Bazley against Temple for masses 3/2, 1 and 200 and charges −3/4, −1 and 6

In the 3D continuum (ħ = 1), three particles with masses 3/2, 1 and 200 and charges −3/4, −1 and 6 have
H = p₁²/3 + p₂²/2 + p₃²/400 + 3/(4r₁₂) − 9/(2r₁₃) − 6/r₂₃.
E is the bottom of the spectrum at zero total momentum.

Final and intermediate bounds are rounded outwards (lower ones down, upper ones up), with the masses around a fixed centre rounded up. Gaps come from the printed bounds.

1. Bazley's projection. Since p₃² = (p₁ + p₂)² = p₁²/10 − p₂²/9 + (10/9)(0.9p₁ + p₂)², the kinetic energy is at least that of masses 1.50 and 1.01 around a fixed centre. Without 3/(4r₁₂) the ground state is exp(−27r₁₃/4 − 6.06r₂₃), at −243/16 − 18.18 = −33.3675, and the next level is 729/64 higher. That alone gives E ≥ −33.368. The bare ground state has ⟨r₁₂⟩ = 3/(27/2) + 3/12.12 − (3·(27/4)² + 7·(27/4)·6.06 + 3·6.06²)/(2·12.81³) ≤ 0.3430, so by Cauchy–Schwarz 3/(4r₁₂) is at least (3/4)/0.3430 times its projector. That lifts this one state and leaves the next level where it is.
E ≥ −33.3675 + min((3/4)/0.3430, 729/64) ≥ −31.181. It also shows that H's second level is at least −21.977.

2. Unscreened exponents. For ψ = exp(−6.7r₁₃ − 5.97r₂₃),
Hψ/ψ = −395821327/12000000 + 1/(6000r₁₃) − 0.00015/r₂₃ + 3/(4r₁₂) − 0.199995·cos θ, with θ the angle at 3.
1/r₁₃ has mean and standard deviation 6.7, and 1/r₂₃ has 5.97; cos θ has mean 0 and variance 1/3. These are independent. Particle 2's cloud has the potential 1/r − (5.97 + 1/r)e^(−11.94r), and ⟨1/r₁₂²⟩ = ∫k dk/((1 + k²/179.56)(1 + k²/142.5636))².
⟨1/r₁₂⟩ = 6.7·5.97·(6.7² + 3·6.7·5.97 + 5.97²)/12.67³ ≈ 3.94361
⟨1/r₁₂²⟩ = 2·39.999²·80.5309/9.2491² − 8·39.999⁴·ln(6.7/5.97)/9.2491³ ≈ 26.5598, so Var(1/r₁₂) ≈ 11.008
⟨1/(r₁₂r₁₃)⟩ = 6.7²·5.97·18.64/12.67² ≈ 31.1184, so their covariance is about 4.6962
⟨1/(r₁₂r₂₃)⟩ = 5.97²·6.7·19.37/12.67² ≈ 28.8138, so their covariance is about 5.2704
⟨cos θ/r₁₂⟩ = 39.999²/12.67³ ≈ 0.78663
H's mean is −395821327/12000000 + (1/6000)·6.7 − 0.00015·5.97 + (3/4)·3.94361, between −30.028 and −30.027, so E ≤ −30.027. Its variance, about ((1/6000)·6.7)² + (0.00015·5.97)² + 0.199995²/3 + (9/16)·11.008 + 0.00025·4.6962 − 0.000225·5.2704 − 0.2999925·0.78663, is at most 5.970.
Temple's inequality, mean − variance/(second level − mean), gives E ≥ −30.028 − 5.970/(30.027 − 21.977) ≥ −30.770.

3. Screened exponents. For ψ = exp(−6.4r₁₃ − 5.7r₂₃),
Hψ/ψ = −721967/24000 − 151/(750r₁₃) − 0.2715/r₂₃ + 3/(4r₁₂) − 0.1824·cos θ.
1/r₁₃ has mean and standard deviation 6.4, and 1/r₂₃ has 5.7.
⟨1/r₁₂⟩ = 6.4·5.7·(6.4² + 3·6.4·5.7 + 5.7²)/12.1³ ≈ 3.766073
⟨1/r₁₂²⟩ = 2·36.48²·73.45/8.47² − 8·36.48⁴·ln(6.4/5.7)/8.47³ ≈ 24.22237, so Var(1/r₁₂) ≈ 10.039
⟨1/(r₁₂r₁₃)⟩ = 6.4²·5.7·17.8/12.1² ≈ 28.38468, so their covariance is about 4.2818
⟨1/(r₁₂r₂₃)⟩ = 5.7²·6.4·18.5/12.1² ≈ 26.27427, so their covariance is about 4.8077
⟨cos θ/r₁₂⟩ = 36.48²/12.1³ ≈ 0.75120
H's mean is −721967/24000 − (151/750)·6.4 − 0.2715·5.7 + (3/4)·3.766073, between −30.094 and −30.093, so E ≤ −30.093. Its variance, about ((151/750)·6.4)² + (0.2715·5.7)² + 0.1824²/3 + (9/16)·10.039 − 0.302·4.2818 − 0.40725·4.8077 − 0.2736·0.75120, is at most 6.257.
Temple's inequality gives E ≥ −30.094 − 6.257/(30.093 − 21.977) ≥ −30.865.

4. Retuned exponents, aimed at Temple's bound. For ψ = exp(−6.6r₁₃ − 5.9r₂₃),
Hψ/ψ = −32.120925 − 0.067/r₁₃ − 0.0705/r₂₃ + 3/(4r₁₂) − 0.1947·cos θ.
1/r₁₃ has mean and standard deviation 6.6, and 1/r₂₃ has 5.9.
⟨1/r₁₂⟩ = 6.6·5.9·(6.6² + 3·6.6·5.9 + 5.9²)/12.5³ ≈ 3.89156
⟨1/r₁₂²⟩ = 2·38.94²·78.37/8.75² − 8·38.94⁴·ln(6.6/5.9)/8.75³ ≈ 25.8624, so Var(1/r₁₂) ≈ 10.718
⟨1/(r₁₂r₁₃)⟩ = 6.6²·5.9·18.4/12.5² ≈ 30.2648, so their covariance is about 4.5805
⟨1/(r₁₂r₂₃)⟩ = 5.9²·6.6·19.1/12.5² ≈ 28.0842, so their covariance is about 5.1240
⟨cos θ/r₁₂⟩ = 38.94²/12.5³ ≈ 0.77636
H's mean is −32.120925 − 0.067·6.6 − 0.0705·5.9 + (3/4)·3.89156, between −30.061 and −30.060, so E ≤ −30.060. Its variance, about (0.067·6.6)² + (0.0705·5.9)² + 0.1947²/3 + (9/16)·10.718 − 0.1005·4.5805 − 0.10575·5.1240 − 0.29205·0.77636, is at most 5.182.
Temple's inequality gives E ≥ −30.061 − 5.182/(30.060 − 21.977) ≥ −30.703.

Result: −30.703 ≤ E ≤ −30.093. Relative to the trial state's total binding, 30.093, the gaps are 10.9% (no repulsion), 3.6% (Bazley), 2.2% (Temple, unscreened exponents), 2.6% (Temple, screened exponents) and 2.0% (Temple, retuned exponents). A large basis gives −30.130 (uncertified), 0.573 above the lower bound and 0.037 below the upper. By Eckart's inequality, the ground state's weight in exp(−6.4r₁₃ − 5.7r₂₃) is at least (30.093 − 21.977)/(30.703 − 21.977) ≥ 0.930.

Second case. Three particles with masses 3/2, 1 and 200 and charges −3/2, −1 and 6 have
H = p₁²/3 + p₂²/2 + p₃²/400 + 3/(2r₁₂) − 9/r₁₃ − 6/r₂₃.

1. Bazley's projection. Since p₃² = (p₁ + p₂)² = p₁²/2 − p₂² + 2((1/2)p₁ + p₂)², the kinetic energy is at least that of masses 1.50 and 1.01 around a fixed centre. Without 3/(2r₁₂) the ground state is exp(−27r₁₃/2 − 6.06r₂₃), at −243/4 − 18.18 = −78.93, and the next level is 13.635 higher. That alone gives E ≥ −78.93. The bare ground state has ⟨r₁₂⟩ = 3/27 + 3/12.12 − (3·(27/2)² + 7·(27/2)·6.06 + 3·6.06²)/(2·19.56³) ≤ 0.2765, so by Cauchy–Schwarz 3/(2r₁₂) is at least (3/2)/0.2765 times its projector.
E ≥ −78.93 + min((3/2)/0.2765, 13.635) ≥ −73.506. It also shows that H's second level is at least −65.295.

2. Unscreened exponents. For ψ = exp(−13.4r₁₃ − 5.97r₂₃),
Hψ/ψ = −938541427/12000000 + 1/(3000r₁₃) − 0.00015/r₂₃ + 3/(2r₁₂) − 0.39999·cos θ, with θ the angle at 3.
1/r₁₃ has mean and standard deviation 13.4, and 1/r₂₃ has 5.97; cos θ has mean 0 and variance 1/3. These are independent. Particle 2's cloud has the potential 1/r − (5.97 + 1/r)e^(−11.94r), and ⟨1/r₁₂²⟩ = ∫k dk/((1 + k²/718.24)(1 + k²/142.5636))².
⟨1/r₁₂⟩ = 13.4·5.97·(13.4² + 3·13.4·5.97 + 5.97²)/19.37³ ≈ 5.010576
⟨1/r₁₂²⟩ = 2·79.998²·215.2009/143.9191² − 8·79.998⁴·ln(13.4/5.97)/143.9191³ ≈ 44.11685, so Var(1/r₁₂) ≈ 19.011
⟨1/(r₁₂r₁₃)⟩ = 13.4²·5.97·25.34/19.37² ≈ 72.39879, so their covariance is about 5.2571
⟨1/(r₁₂r₂₃)⟩ = 5.97²·13.4·32.77/19.37² ≈ 41.71293, so their covariance is about 11.800
⟨cos θ/r₁₂⟩ = 79.998²/19.37³ ≈ 0.88058
H's mean is −938541427/12000000 + (1/3000)·13.4 − 0.00015·5.97 + (3/2)·5.010576, between −70.693 and −70.692, so E ≤ −70.692. Its variance, about ((1/3000)·13.4)² + (0.00015·5.97)² + 0.39999²/3 + (9/4)·19.011 + 0.001·5.2571 − 0.00045·11.800 − 1.19997·0.88058, is at most 41.78.
Temple's inequality, mean − variance/(second level − mean), gives E ≥ −70.693 − 41.78/(70.692 − 65.295) ≥ −78.435.

3. Screened exponents. For ψ = exp(−13.3r₁₃ − 5r₂₃),
Hψ/ψ = −8636167/120000 − 401/(6000r₁₃) − 0.975/r₂₃ + 3/(2r₁₂) − 0.3325·cos θ.
1/r₁₃ has mean and standard deviation 13.3, and 1/r₂₃ has 5.
⟨1/r₁₂⟩ = 13.3·5·(13.3² + 3·13.3·5 + 5²)/18.3³ ≈ 4.355469
⟨1/r₁₂²⟩ = 2·66.5²·201.89/151.89² − 8·66.5⁴·ln(13.3/5)/151.89³ ≈ 33.71900, so Var(1/r₁₂) ≈ 14.749
⟨1/(r₁₂r₁₃)⟩ = 13.3²·5·23.3/18.3² ≈ 61.53568, so their covariance is about 3.6079
⟨1/(r₁₂r₂₃)⟩ = 5²·13.3·31.6/18.3² ≈ 31.37448, so their covariance is about 9.5971
⟨cos θ/r₁₂⟩ = 66.5²/18.3³ ≈ 0.72159
H's mean is −8636167/120000 − (401/6000)·13.3 − 0.975·5 + (3/2)·4.355469, between −71.199 and −71.198, so E ≤ −71.198. Its variance, about ((401/6000)·13.3)² + (0.975·5)² + 0.3325²/3 + (9/4)·14.749 − 0.2005·3.6079 − 2.925·9.5971 − 0.9975·0.72159, is at most 28.27.
Temple's inequality gives E ≥ −71.199 − 28.27/(71.198 − 65.295) ≥ −75.989.

4. Retuned exponents, aimed at Temple's bound. For ψ = exp(−13.35r₁₃ − 5.2r₂₃),
Hψ/ψ = −73.44065625 − 0.03325/r₁₃ − 0.774/r₂₃ + 3/(2r₁₂) − 0.3471·cos θ.
1/r₁₃ has mean and standard deviation 13.35, and 1/r₂₃ has 5.2.
⟨1/r₁₂⟩ = 13.35·5.2·(13.35² + 3·13.35·5.2 + 5.2²)/18.55³ ≈ 4.49730
⟨1/r₁₂²⟩ = 2·69.42²·205.2625/151.1825² − 8·69.42⁴·ln(13.35/5.2)/151.1825³ ≈ 35.8621, so Var(1/r₁₂) ≈ 15.636
⟨1/(r₁₂r₁₃)⟩ = 13.35²·5.2·23.75/18.55² ≈ 63.9649, so their covariance is about 3.9259
⟨1/(r₁₂r₂₃)⟩ = 5.2²·13.35·31.9/18.55² ≈ 33.4650, so their covariance is about 10.079
⟨cos θ/r₁₂⟩ = 69.42²/18.55³ ≈ 0.75498
H's mean is −73.44065625 − 0.03325·13.35 − 0.774·5.2 + (3/2)·4.49730, between −71.164 and −71.163, so E ≤ −71.163. Its variance, about (0.03325·13.35)² + (0.774·5.2)² + 0.3471²/3 + (9/4)·15.636 − 0.09975·3.9259 − 2.322·10.079 − 1.0413·0.75498, is at most 27.04.
Temple's inequality gives E ≥ −71.164 − 27.04/(71.163 − 65.295) ≥ −75.773.

Result: −73.506 ≤ E ≤ −71.198. Relative to the trial state's total binding, 71.198, the gaps are 10.9% (no repulsion), 3.2% (Bazley), 10.2% (Temple, unscreened exponents), 6.7% (Temple, screened exponents) and 6.4% (Temple, retuned exponents). A large basis gives −71.280 (uncertified). By Eckart's inequality, the ground state's weight in exp(−13.3r₁₃ − 5r₂₃) is at least (71.198 − 65.295)/(73.506 − 65.295) ≥ 0.71.